Raising a lower bound for paired electrons, a few operators at a time: 6 electrons in 5 orbitals of formaldoxime with its C–N–O angle at 135°

Formaldoxime (CH₃NO, SMILES C=NO), with its C–N–O angle set to 135°. Bond lengths in Å: C–N 1.26; N–O 1.39. We keep 6 electrons in 5 localized RHF/cc-pVDZ orbitals, and freeze the other 18. Filled in the mean field: 1 = σ(N–O), 2 = sp(N), 3 = π(C–N). Empty: 4 = π*(C–N), 5 = σ*(N–O).

We keep only the states in which every orbital is empty or holds a pair (seniority zero), so that each orbital is a pseudospin. Let b_p remove the pair from orbital p, and n_p = b_p†b_p. Operators on different orbitals commute, b_p b_p = 0 and b_p b_p† = 1 − n_p. Then H = Σ ε_p n_p + Σ_(p<q) [V_pq n_p n_q + K_pq (b_p†b_q + b_q†b_p)], where ε is the energy of a pair, V the repulsion of two pairs and K the exchange integral. It is defined by these rounded values, in millihartree, and any others are zero.
ε1 = −6191, ε2 = −5648, ε3 = −4866, ε4 = −4230, ε5 = −4529
V12 = 1934, V13 = 1578, V14 = 1645, V15 = 2511, V23 = 1856, V24 = 1889, V25 = 2095, V34 = 1720, V35 = 1685, V45 = 1757
K12 = 23, K13 = 14, K14 = 15, K15 = 208, K23 = 32, K24 = 40, K25 = 37, K34 = 152, K35 = 15, K45 = 22

E₀ is the lowest energy of this H for 3 pairs. Leaving out states can only raise the energy, so a lower bound for this H is not one for the whole active space. ⟨H⟩ is linear in the moments, the expectation values of normal-ordered products. As H is real, we can take the state to be real, so that a product and its adjoint have the same moment. Minimizing ⟨H⟩ over all values of the moments that meet a chosen set of necessary conditions is a semidefinite program, and gives a lower bound (the moment or sum-of-squares hierarchy, or bootstrap).

The conditions that we impose are:
- Products of occupations have the moments of some probability distribution over determinants with 3 pairs. Any other moment has the box bounds ±0.5.
- The square O†O has ⟨O†O⟩ ≥ 0 for every real combination O of the operators in a chosen basis, so that their moment matrix ⟨A†B⟩ is positive semidefinite. The basis can hold products of b, b† and n on up to two orbitals. The matrix has a block for each change in the number of pairs: b (with nb), b† (with nb†), b†b (with 1, n and nn), bb and b†b†. A moment enters the program when it first appears in H or in a condition, so a larger basis can bring new unknowns. So we test a candidate on the known part of its matrix, leaving out the operators whose products with it are new moments.

This H is small enough to diagonalize, so we do that first. To make a trial state, we take the main kets of the exact lowest state, and optimize and round their amplitudes. This trial state, which we don't normalize, gives an upper bound. Its kets list the orbitals that hold a pair.
ψ = 100|1 2 3⟩ − 20|1 2 4⟩ − 11|2 3 5⟩ − 3|1 3 4⟩ − 2|1 3 5⟩ + 2|2 4 5⟩
Its energy is U ≈ −11390.991, and its correlation energy, counted from its first ket, is 54. The orbitals hold 1.98, 2.00, 1.92, 0.08 and 0.02 electrons. By the gap we mean U minus the lower bound, and by a gain or loss a rise or fall of the lower bound. We also use E₀ to judge our progress and decide when to stop.

We start with these operators in the basis:
Block b: b1, b2, b3, b4, b5
The bound is then −11449.0.

At each step we look for single operators or small groups that would rule out the current minimizer, and shortlist them, mainly by cheap estimates that use ψ. We try each candidate by solving again, and keep the one that raises the bound most per operator. Those that we show or work through are picked afterwards: the winner, and a sample that favours large gains and violations. Choices are made before rounding, and ties or very near ties are broken arbitrarily. Gains, losses and computed bounds follow from the rounded gaps, so a very small gain or loss shows as zero. Moments, matrix entries, weights and other diagnostics are each rounded from unrounded values, so they can disagree in the last digits, or show as zero when small. Numbers are computed in floating point unless they are called proved. Proved bounds are rounded outwards, and the windows between them come from the printed numbers, as do percentages. By the minimizer we mean the optimal moments, taken near their analytic centre if they aren't unique.

The dual solution is a certificate: it writes ⟨H⟩ as the bound plus nonnegative terms, such as weighted squares. A term's slack is its value in ψ, so the slacks add up to the gap and show where the bound, or ψ, falls short. In a tight certificate, an operator's square can therefore have a large weight only if the operator nearly annihilates ψ. A certificate's split into squares isn't unique, so squares that we quote in different places can come from different splits.

Step 1. The gap is 58.0. We try 24 candidates, and show 12.
Terms with most slack, taking at most one from each block: the square of b5 + 0.63 b1 + 0.6 b3 + 0.55 b2 + … with weight 38 has 30; 28(0.5 + ⟨b2†b3⟩) has 14.
(a) The minimizer has ⟨b1†b2⟩ = −0.5 (0.00 in ψ; coefficient 46 in ⟨H⟩, counting every term with this moment), ⟨n1⟩ = 1, ⟨n2⟩ = 0.99 and ⟨n1n2⟩ = 0.99. For O = b2 − 0.9 n1b2 + 0.4 b1,
⟨O†O⟩ = ⟨n2⟩ + 0.81⟨n1n2⟩ + 0.16⟨n1⟩ − 1.8⟨n1n2⟩ + 0.8⟨b1†b2⟩ = 0.99 + 0.80 + 0.16 − 1.78 − 0.40 = −0.23, against 0.18 in ψ.
Adding n1b2 would bring in the new moments ⟨n1b2†b3⟩, ⟨n1b2†b4⟩ and ⟨n1b2†b5⟩. It gains 16.5.
(b) The minimizer has ⟨b2†b3⟩ = −0.5 (0.01 in ψ; coefficient 64 in ⟨H⟩), ⟨n3⟩ = 0.97 and ⟨n2n3⟩ = 0.96. For O = b3 − 0.9 n2b3 + 0.5 b2,
⟨O†O⟩ = ⟨n3⟩ + 0.81⟨n2n3⟩ + 0.25⟨n2⟩ − 1.8⟨n2n3⟩ + ⟨b2†b3⟩ = 0.97 + 0.78 + 0.25 − 1.73 − 0.50 = −0.23, against 0.27 in ψ.
Adding n2b3 would bring in the new moments ⟨n2b1†b3⟩, ⟨n2b3†b4⟩ and ⟨n2b3†b5⟩. It gains 18.3.
Gains from other candidates: the constant and b2†b3 → 17.2; the constant, b2†b3 and n3 → 22.3; n1b3 → 9.0; n2b1 → 13.2; n3b1 → 6.2; n3b2 → 15.2; b1†, b2† and b3† → 49.0; n1b2† and n2b1† → 16.9; n1b3† and n3b1† → 9.2; n2b3† and n3b2† → 22.3.
We keep n2b3. To see why n2b3 and b3 go together, note that n2b3|1 2 3⟩ = b3|1 2 3⟩. So this ket of ψ is annihilated by n2b3 − b3. Its square averages to 0.001 in ψ, against 1.0 for n2b3 alone. The new certificate has n2b3 in the square of b3 − 0.97 n2b3 + 0.16 b2 + 0.06 b1, with weight 148.

In tables, O combines the new operators, and perhaps some already in the basis, so that its square has a negative average at the minimizer.

Step 2. The gap is 39.7. We try 23 candidates, and show 8.
Terms with most slack: 31(0.5 + ⟨b1†b2⟩) has 15; 18(0.5 + ⟨n2b1†b3⟩) has 9.
The off-diagonal moments that lower the minimizer's energy most, relative to ψ, are ⟨b1†b2⟩ = −0.5 (0.00 in ψ; coefficient 46 in ⟨H⟩), ⟨b1†b3⟩ = −0.47 (0.00 in ψ; coefficient 28 in ⟨H⟩) and ⟨b1†b5⟩ = −0.133 (−0.108 in ψ; coefficient 416 in ⟨H⟩).
The minimizer has ⟨b1†b2⟩ = −0.5 (0.00 in ψ; coefficient 46 in ⟨H⟩), ⟨n1⟩ = 1, ⟨n2⟩ = 0.98 and ⟨n1n2⟩ = 0.98. For O = n1b2† + n2b1†,
⟨O†O⟩ = [⟨n1⟩ − ⟨n1n2⟩] + [⟨n2⟩ − ⟨n1n2⟩] + 2⟨b1†b2⟩ = 0.02 + 0.00 − 1.00 = −0.98, against 0.02 in ψ.
Adding n1b2† and n2b1† would constrain ⟨b1†b2⟩, whose box-bound term has slack 15.4. They gain 15.7.
Other candidates:
add | O | ⟨O†O⟩ | in ψ | gain
b1†b2, b3†b2 | b1†b2 + b3†b2 | −1.0 | 0.05 | 9.2
n1b2 | b2 − 0.9 n1b2 + 0.4 b1 | −0.23 | 0.18 | 15.4
n2b1 | b1 − 0.9 n2b1 + 0.5 b2 | −0.23 | 0.26 | 11.2
n3b2 | b3 + 0.9 b2 − 0.9 n2b3 − 0.9 n3b2 | −0.17 | 0.052 | 4.0
b1†, b2†, n2b3† | b1† + 0.8 b2† + 0.8 n2b3† | −1.7 | 0.05 | 28.0
b2†, n2b1†, n2b3† | n2b1† + 0.8 b2† + 0.8 n2b3† | −1.7 | 0.05 | 28.0
n3b1†, n2b3† | n3b1† + n2b3† | −1.0 | 0.05 | 9.2
We keep n1b2. Note that n1b2|1 2 3⟩ = b2|1 2 3⟩. So this ket of ψ is annihilated by n1b2 − b2. Its square averages to 0.012 in ψ, against 1.0 for n1b2 alone. The new certificate has n1b2 in the square of b2 − n1b2 + 0.03 b1 + …, with weight 590.

Step 3. The gap is 24.29. We try 24 candidates.
Terms with most slack: 17(0.5 + ⟨b1†b3⟩) has 9; the square of b2 − 0.96 n1b2 + 0.51 b5 + 0.2 b4 + … with weight 530 has 9.
Off the diagonal, the energy is lowered most by ⟨b1†b5⟩ = −0.15 (−0.11 in ψ; coefficient 416 in ⟨H⟩), ⟨b1†b3⟩ = −0.5 (0.00 in ψ; coefficient 28 in ⟨H⟩) and ⟨b2†b3⟩ = −0.15 (0.01 in ψ; coefficient 64 in ⟨H⟩).
As a check, we then solve for each operator not yet in block b, with these gains: n1b3 → 8.97; n1b4 → 2.52; n1b5 → 7.02; n2b1 → 0.34; n2b4 → 0.04; n2b5 → 0.63; n3b1 → 5.73; n3b2 → 5.31; n3b4 → 0.00; n3b5 → 0.75; n4b1 → 0.00; n4b2 → 0.01; n4b3 → 0.00; n4b5 → 0.00; n5b1 → 0.32; n5b2 → 0.19; n5b3 → 0.01; n5b4 → 0.00.
The best of these is also the best of our candidates. We keep n1b3. Note that n1b3|1 2 3⟩ = b3|1 2 3⟩. So this ket of ψ is annihilated by n1b3 − b3. Its square averages to 0.011 in ψ, against 1.0 for n1b3 alone. The new certificate has n1b3 in the square of b3 + 0.71 b2 − 0.68 n1b3 − 0.66 n1b2 + …, with weight 309.

If a square averages to −v at the minimizer, forcing it up to zero should raise the bound by about kv²/2, where k is its stiffness. A new operator often gains more than that, since it allows other squares too. One extra solve gives the stiffness of every square: 1/k = gᵀ(∇²Φ)⁻¹g, where g is the gradient of that average with respect to the independent moments, and Φ = −μ Σ log det is the interior-point solver's barrier, summed over the blocks and scalar inequalities, at the central path's point with μ = gap/200. These estimates can be a poor guide, so we leave them out at steps where box bounds account for much of the gap, and out of a step's table, or its set of worked examples, if that has an estimate far above the gap.

Step 4. The gap is 15.32. We try 23 candidates, and show 9.
Terms with most slack: the square of n1b2 − 0.97 b2 − 0.47 b5 + 0.3 n1b3 + … with weight 456 has 7.9.
(a) The minimizer has ⟨n1b2†b3⟩ = −0.15 (0.01 in ψ; coefficient 0 in ⟨H⟩), ⟨n1⟩ = 1.00, ⟨n1n2⟩ = 0.98 and ⟨n1n3⟩ = 0.96. For O = b2†b1 + 0.9 b3†b1,
⟨O†O⟩ = [⟨n1⟩ − ⟨n1n2⟩] + 0.81[⟨n1⟩ − ⟨n1n3⟩] + 1.8⟨n1b2†b3⟩ = 0.02 + 0.03 − 0.27 = −0.22, against 0.042 in ψ.
Adding b2†b1 and b3†b1 would give the enlarged matrix the lowest eigenvalue −0.12, whose eigenvector's square has stiffness 2000, which suggests a gain of 14. They gain 4.96.
(b) The minimizer has ⟨n3⟩ = 0.96 and ⟨n2n3⟩ = 0.94. For O = n3b2† + 0.9 n1b3†,
⟨O†O⟩ = [⟨n3⟩ − ⟨n2n3⟩] + 0.81[⟨n1⟩ − ⟨n1n3⟩] + 1.8⟨n1b2†b3⟩ = 0.02 + 0.03 − 0.27 = −0.22, against 0.042 in ψ.
Adding n1b3† and n3b2† would give eigenvalue −0.12 and stiffness 2000, so we expect 14. They gain 4.96.
Gains from other candidates: n1b5 → 6.58; n3b2 → 4.99; b2† and b3† → 4.84; b2† and n2b3† → 4.84; b3†, n1b2† and n2b4† → 6.30; b3† and n3b2† → 4.84; n1b2† and n2b3† → 4.96.
We keep n1b5. Note that n1b5|1 3 5⟩ = n1b2|1 2 3⟩. These kets have amplitudes −2 and 100 in ψ, so they cancel in n1b5 + 0.02 n1b2. Its square averages to 0.000015 in ψ, against 0.00038 for n1b5 alone. The new certificate has n1b5 in the square of n1b5 − 0.58 b5 − 0.07 b1 + 0.023 n1b2 + …, with weight 3080.

Step 5. The gap is 8.74. We try 24 candidates, and show 13.
(a) The minimizer has ⟨b1†b2⟩ = −0.10 (0.00 in ψ; coefficient 46 in ⟨H⟩), ⟨b2†b3⟩ = −0.10 (0.01 in ψ; coefficient 64 in ⟨H⟩), ⟨b1†b3⟩ = −0.07 (0.00 in ψ; coefficient 28 in ⟨H⟩), ⟨n1⟩ = 0.99, ⟨n2⟩ = 0.99 and ⟨n3⟩ = 0.97. For O = b2† + 0.9 b1† + 0.8 b3†,
⟨O†O⟩ = [1 − ⟨n2⟩] + 0.81[1 − ⟨n1⟩] + 0.64[1 − ⟨n3⟩] + 1.8⟨b1†b2⟩ + 1.6⟨b2†b3⟩ + 1.44⟨b1†b3⟩ = 0.01 + 0.01 + 0.02 − 0.18 − 0.16 − 0.10 = −0.40, against 0.048 in ψ.
Adding b1†, b2† and b3† would give eigenvalue −0.16 and stiffness 780, so we expect 10, except that a gain can't exceed the gap. They gain 6.64.
(b) The minimizer has ⟨n1b2†b3⟩ = −0.10 (0.01 in ψ; coefficient 0 in ⟨H⟩) and ⟨n1n3⟩ = 0.96. For O = b2† + 0.9 b1† + 0.8 n1b3†,
⟨O†O⟩ = [1 − ⟨n2⟩] + 0.81[1 − ⟨n1⟩] + 0.64[⟨n1⟩ − ⟨n1n3⟩] + 1.8⟨b1†b2⟩ + 1.6⟨n1b2†b3⟩ + 1.44⟨b1†b3⟩ = 0.01 + 0.01 + 0.02 − 0.18 − 0.16 − 0.10 = −0.40, against 0.048 in ψ.
Adding b1†, b2† and n1b3† would give eigenvalue −0.16 and stiffness 720, so we expect 9.2, except that a gain can't exceed the gap. They gain 6.51.
(c) The minimizer has ⟨n1n2⟩ = 0.98. For O = b2† + n2b1†,
⟨O†O⟩ = [1 − ⟨n2⟩] + [⟨n2⟩ − ⟨n1n2⟩] + 2⟨b1†b2⟩ = 0.010 + 0.010 − 0.200 = −0.180, against 0.017 in ψ.
Adding b2† and n2b1† would give eigenvalue −0.090 and stiffness 1400, so we expect 5.7. They gain 2.09.
Gains from other candidates: n1, b1†b2 and n1n2 → 2.11; n2b1 → 2.11; n2b4 → 0.55; n3b1 → 0.37; n3b2 → 2.16; n3b4 → 1.03; b1† and b2† → 2.07; b1†, b3† and n1b2† → 6.51; b1†, n1b2† and n1b3† → 6.51; b1†b2†, b1†b3† and b1†b5† → 4.31.
We keep b1†, b2† and b3†. The new certificate has b3† in the square of b2† + 0.42 b1† + 0.35 b3†, with weight 68, and its cross terms with b3† supply 47 of the coefficient 64 of ⟨b2†b3⟩ in ⟨H⟩.

Step 6. The gap is 2.100. We try 28 candidates, and show 7.
Slack in each block or other part of the certificate, leaving out any that rounds to zero: determinants 0.11, b 1.02, b† 0.97.
Terms with most slack: the square of b2† + 0.35 b1† + 0.31 b3† with weight 82 has 0.9; the square of b4 + 0.43 n1b5 + 0.2 b3 + 0.05 b2 + … with weight 700 has 0.9.
(a) The minimizer has ⟨n2n4⟩ = 0.0412 (0.0383 in ψ), ⟨n1b2†b4⟩ = −0.051 (−0.028 in ψ; coefficient 0 in ⟨H⟩), ⟨n4⟩ = 0.0412 and ⟨n1n2⟩ = 0.99. For O = b4 − n2b4 + 0.05 n1b2,
⟨O†O⟩ = ⟨n4⟩ + ⟨n2n4⟩ + 0.0025⟨n1n2⟩ − 2⟨n2n4⟩ + 0.1⟨n1b2†b4⟩ = 0.0412 + 0.0412 + 0.0025 − 0.0824 − 0.0051 = −0.0026, against 0.00047 in ψ.
Adding n2b4 would bring in 4 new moments, and give eigenvalue −0.0016 and stiffness 230000, so we expect 0.29. It gains 0.193.
(b) The minimizer has ⟨b1†b3⟩ = −0.022 (0.000 in ψ; coefficient 28 in ⟨H⟩), ⟨n1⟩ = 0.989, ⟨n3⟩ = 0.959, ⟨b1†b4⟩ = −0.012 and ⟨b3†b4⟩ = −0.191. For O = b3† + 0.9 b1† + 0.2 b4†,
⟨O†O⟩ = [1 − ⟨n3⟩] + 0.81[1 − ⟨n1⟩] + 0.04[1 − ⟨n4⟩] + 1.8⟨b1†b3⟩ + 0.4⟨b3†b4⟩ + 0.36⟨b1†b4⟩ = 0.041 + 0.009 + 0.038 − 0.040 − 0.076 − 0.004 = −0.032, against 0.010 in ψ.
Adding b4† would give eigenvalue −0.022 and stiffness 15000, so we expect 3.6, except that a gain can't exceed the gap. It gains 1.256.
Gains from other candidates: n2 and b2†b4 → 0.193; b4†, n1b3† and n1b5† → 1.742; n1b3† → 0.000; n1b4† → 1.211; b1†b3† and b1†b5† → 0.256.
We keep b4†. Note that b3†|1 2 4⟩ = b4†|1 2 3⟩. These kets have amplitudes −20 and 100 in ψ, so they cancel in b3† + 0.2 b4†. Its square averages to 0.00002 in ψ, against 0.038 for b3† alone. The new certificate has b4† in the square of b2† + 0.57 b3† + 0.21 b1† + 0.15 b4†, with weight 89, and its cross terms with b4† supply 27 of the coefficient 80 of ⟨b2†b4⟩ in ⟨H⟩.

Step 7. The gap is 0.844. We try 24 candidates, and show 9.
Slack by part: determinants 0.04, b 0.57, b† 0.23.
Terms with most slack: the square of b4 + 0.88 n1b5 + 0.2 b3 − 0.11 b5 + … with weight 559 has 0.35; the square of b2† + 0.26 b3† + 0.12 b1† + 0.09 b4† with weight 191 has 0.22.
Off the diagonal, the energy is lowered most by ⟨b2†b4⟩ = −0.037 (−0.028 in ψ; coefficient 80 in ⟨H⟩), ⟨b2†b5⟩ = −0.028 (−0.019 in ψ; coefficient 74 in ⟨H⟩) and ⟨b1†b4⟩ = −0.013 (0.000 in ψ; coefficient 30 in ⟨H⟩).
add | lowest eigenvector of the enlarged matrix | eigenvalue −v | eigenvector's square in ψ | k | kv²/2 | gain
b2†b1, b4†b1, b5†b1 | b2†b1 + 0.04 b4†b1 + 0.03 b5†b1 | −0.0014 | 0.00016 | 200000 | 0.20 | 0.128
n2, b2†b4 | b2†b4 + 0.04 n2 | −0.00074 | 0.00011 | 280000 | 0.077 | 0.027
b2†b4, n1n2 | b2†b4 + 0.04 n1n2 | −0.00078 | 0.00010 | 250000 | 0.076 | 0.026
n2b4 | 0.8 b4 − 0.6 n2b4 + 0.04 b3 + 0.04 n1b2 + … | −0.00047 | 0.000083 | 630000 | 0.070 | 0.028
n3b2 | 0.7 n2b3 − 0.7 b3 + 0.2 n1b2 − 0.1 n3b2 + … | −0.00061 | 0.00077 | 7400 | 0.001 | 0.004
b5† | 0.7 b1† + 0.6 b2† + 0.4 b3† + 0.09 b5† + … | −0.0051 | 0.00021 | 45000 | 0.59 | 0.528
n1b5† | 0.7 b1† + 0.5 b2† + 0.4 b3† + 0.09 n1b5† + … | −0.0052 | 0.00021 | 44000 | 0.59 | 0.479
n2b5† | b2† − 0.2 b3† + 0.03 n2b5† | −0.00066 | 0.00012 | 710000 | 0.15 | 0.072
b1†b2†, b1†b4†, b1†b5† | b1†b5† + 0.2 b1†b2† − 0.1 b1†b4† | −0.00024 | 0.00020 | 650000 | 0.019 | 0.085
We keep b5†.

With 9 operators added, the bound is −11391.307 and the gap is 0.316. We stop here, because little is left to gain in this way.

Gains from completing one block: b†b → 0.098; b → 0.098; b† → 0.098; bb → 0.002; b†b† → 0.033.
Putting every allowed operator into the basis would leave a gap of 0.218.

To see which of the first 6 choices still matter, we take each out of the final basis in turn:
operators | gain when added | loss if removed now
n2b3 | 18.3 | 0.001
n1b2 | 15.4 | 0.007
n1b3 | 8.97 | 0.007
n1b5 | 6.58 | 0.007
b1†, b2†, b3† | 6.64 | 8.42
b4† | 1.256 | 1.238

For a proof in whole numbers, we take the conditions that we chose, and leave out operators or split blocks wherever that loses little. We then search for whole numbers near their sum-of-squares certificate for 10⟨H⟩, by lattice reduction and simulated annealing. Each Gram matrix Z below is given by its lower triangle. It is positive semidefinite, since in Gaussian elimination every pivot is positive, and so Σ Z_AB ⟨A†B⟩ ≥ 0.

n1b5: 8313
b5: −2634 2984
b4: 0 185 394
b1: −268 318 23 34
b3: 0 62 79 7 22
b2: −38 146 17 16 4 18
n1b2: 169 −131 0 −14 0 −15 16
n1b3: 22 −22 0 −2 −6 0 0 6
Pivots: 8313, 2149, 378, 0.06, 4.4, 8.7, 0.06, 0.03

b1†: 16518
b2†: 214 9278
b3†: 133 316 7279
b4†: 127 383 1441 297
b5†: 1762 224 88 35 193
Pivots: 16518, 9275, 7267, 0.12, 0.06

Subtract the averages of all these from 10⟨H⟩. For example, these coefficients of 10⟨H⟩ split as follows:
⟨b1†b2⟩: 460 = 32 (b) + 428 (b†)
⟨b1†b3⟩: 280 = 14 (b) + 266 (b†)
⟨b1†b5⟩: 4160 = 636 (b) + 3524 (b†)
⟨b2†b3⟩: 640 = 8 (b) + 632 (b†)
⟨b2†b4⟩: 800 = 34 (b) + 766 (b†)
⟨b2†b5⟩: 740 = 292 (b) + 448 (b†)
⟨b3†b4⟩: 3040 = 158 (b) + 2882 (b†)
⟨b4†b5⟩: 440 = 370 (b) + 70 (b†)
The part of the remainder that has only occupations is −33565 − 45426⟨n1⟩ − 47220⟨n2⟩ − 41403⟨n3⟩ − 42397⟨n4⟩ − 48081⟨n5⟩ + 19354⟨n1n2⟩ + 15786⟨n1n3⟩ + 16450⟨n1n4⟩ + 22065⟨n1n5⟩ + 18560⟨n2n3⟩ + 18890⟨n2n4⟩ + 20950⟨n2n5⟩ + 17200⟨n3n4⟩ + 16850⟨n3n5⟩ + 17570⟨n4n5⟩.
Its lowest values on determinants are −113914 on n1n2n3, −113914 on n1n2n4, −113909 on n2n3n5, −113853 on n2n4n5, −113826 on n3n4n5 and −113774 on n1n3n5.
Every other moment cancels.
So E₀ ≥ −113914/10. The computed bound was −11391.307, so this shorter proof gives up 0.093.

With the trial state, we have proved −11391.400 ≤ E₀ ≤ −11390.991, a window of 0.409, or 0.76% of ψ's correlation energy. Our earlier diagonalization gave E₀ ≈ −11391.209, so the lower bound is off by 0.191 and the upper by 0.218.